Free energy of a spin-3/2 Heisenberg cluster of six sites

Quantum spins a, b, c, d, e, f of size 3/2 have H = ΣJ S·S′ = −(a·c + a·e + b·c) + a·d + b·d + c·d + d·f. With ħ and Boltzmann's constant 1, bound F = −T ln Z at T = 5.

Bounds are rounded outwards (lower ones down, upper ones up), and the gaps between them come from the printed numbers.

There are 4⁶ = 4096 states. With X = S(S + 1) = 15/4, the means mₙ of Hⁿ over them are m₁ = 0, m₂ = ΣJ²XX′/3 = (3×(15/4)² + 4×(15/4)²)/3 = 525/16 and, with two triangles, acd and bcd, m₃ = (2/3)ΣΠ(JX) − ΣJ³XX′/6 = (2/3)(−2×3375/64) − (225/16)/6 = −2325/32. Exact integer traces give the next ones as 782385/256, −4539975/256, 1831661805/4096.

Adding angular momenta, −c·(a + b) ≥ −9/2, d·(a + b + c + f) ≥ −21/2 and −a·e ≥ −9/4, so H ≥ −69/4. Likewise −c·(a + b) ≤ 6, d·(a + b + c + f) ≤ 9 and −a·e ≤ 15/4, so H ≤ 75/4.

Z/4096 is the mean over the spectrum of φ(x) = exp(−(1/5)x), whose derivatives alternate in sign. A Gauss, Radau or Lobatto rule replaces the spectrum by a few weighted nodes with the same first K moments. It fixes none, one or both of those two ends as nodes, and the others are the roots of an orthogonal polynomial. By Hermite's remainder it overestimates Z if it has a node at −69/4, and otherwise underestimates it.
K = 2: Radau gives (175/1762) φ(−69/4) + 0.90068 φ(175/92) ≈ 3.12859 + 0.61567, so F ≥ −48.190.
   Radau gives (75/82) φ(−7/4) + (7/82) φ(75/4) ≈ 1.298 + 0.002, so F ≤ −42.900.
K = 3: Lobatto gives 0.063945 φ(−69/4) + 0.8973 φ(13/31) + 0.03876 φ(75/4) ≈ 2.0143 + 0.8251 + 0.0009, so F ≥ −46.809.
   Gauss, from the roots of 112x² + 248x − 3675, gives 0.40512 φ(−6.9414) + 0.5949 φ(4.727) ≈ 1.6237 + 0.2311, so F ≤ −44.677.
K = 4: Radau, from the roots of 338320x² − 678624x − 8385275, gives 0.026116 φ(−69/4) + 0.53875 φ(−4.0755) + 0.4351 φ(6.081) ≈ 0.8227 + 1.2173 + 0.1289, so F ≥ −45.460.
   Radau, from the roots of 21520x² + 109728x − 597491, gives 0.29811 φ(−8.4030) + 0.68985 φ(3.3041) + 0.01204 φ(75/4) ≈ 1.60049 + 0.35626 + 0.00028, so F ≤ −44.945.
K = 5: Lobatto, from the roots of x² + 0.581948x − 25.8703, gives 0.019505 φ(−69/4) + 0.43670 φ(−5.3856) + 0.53833 φ(4.8036) + 0.005462 φ(75/4) ≈ 0.61442 + 1.28224 + 0.20597 + 0.00013, so F ≥ −45.306.
   Gauss, from the roots of x³ + 4.719x² − 82.69x − 82.20, gives 0.12964 φ(−11.361) + 0.60102 φ(−0.9527) + 0.26934 φ(7.594) ≈ 1.2576 + 0.7272 + 0.0590, so F ≤ −45.162.
K = 6: Radau, from the roots of x³ − 1.380x² − 70.46x + 68.97, gives 0.011495 φ(−69/4) + 0.23124 φ(−8.217) + 0.57932 φ(0.9734) + 0.17794 φ(8.623) ≈ 0.3621 + 1.1961 + 0.4768 + 0.0317, so F ≥ −45.219.
   Radau, from the roots of x³ + 8.21364x² − 64.8743x − 179.215, gives 0.0944822 φ(−12.3027) + 0.53544 φ(−2.2853) + 0.3679 φ(6.374) + 0.002182 φ(75/4) ≈ 1.1065 + 0.8457 + 0.1028 + 0.0001, so F ≤ −45.190.

Twenty traces took 15 s. Gaps are relative to −T ln 4096 − F, which is 3.62 at the last row's midpoint.
K | F ≥ | F ≤ | gap
6 | −45.219 | −45.190 | 0.80%
7 | −45.2107 | −45.2049 | 0.16%
8 | −45.20739 | −45.20641 | 0.027%
9 | −45.20714 | −45.20698 | 0.0044%
10 | −45.207045 | −45.207023 | 0.00061%
11 | −45.2070391 | −45.2070363 | 7.7×10⁻⁵%
For the lower bound at K = 6, the bond-by-bond floor −87/4 gives −45.235, and the floor −17.19 from a certified diagonalization gives −45.219.

The susceptibility has χT = tr M²e^(−H/T)/Z, with M = ΣSᶻ. The same rules bound that trace, on the spectrum weighted by M², and it is divided by the opposite bound on Z. The mean of M² over all states is ΣX/3 = 15/2, that of M²H is (2/9)ΣJXX′ = 25/8, and higher powers of H give 8275/32, −69815/128, 13052175/512, −340851495/2048. With K = 12:
T | F ≥ | F ≤ | χT ≥ | χT ≤
20 | −167.205 | −167.204 | 7.365 | 7.366
10 | −84.927 | −84.926 | 7.302 | 7.303
5 | −45.208 | −45.207 | 7.497 | 7.498
5/2 | −27.766 | −27.765 | 8.860 | 8.863
5/4 | −21.27 | −21.23 | 11.03 | 11.61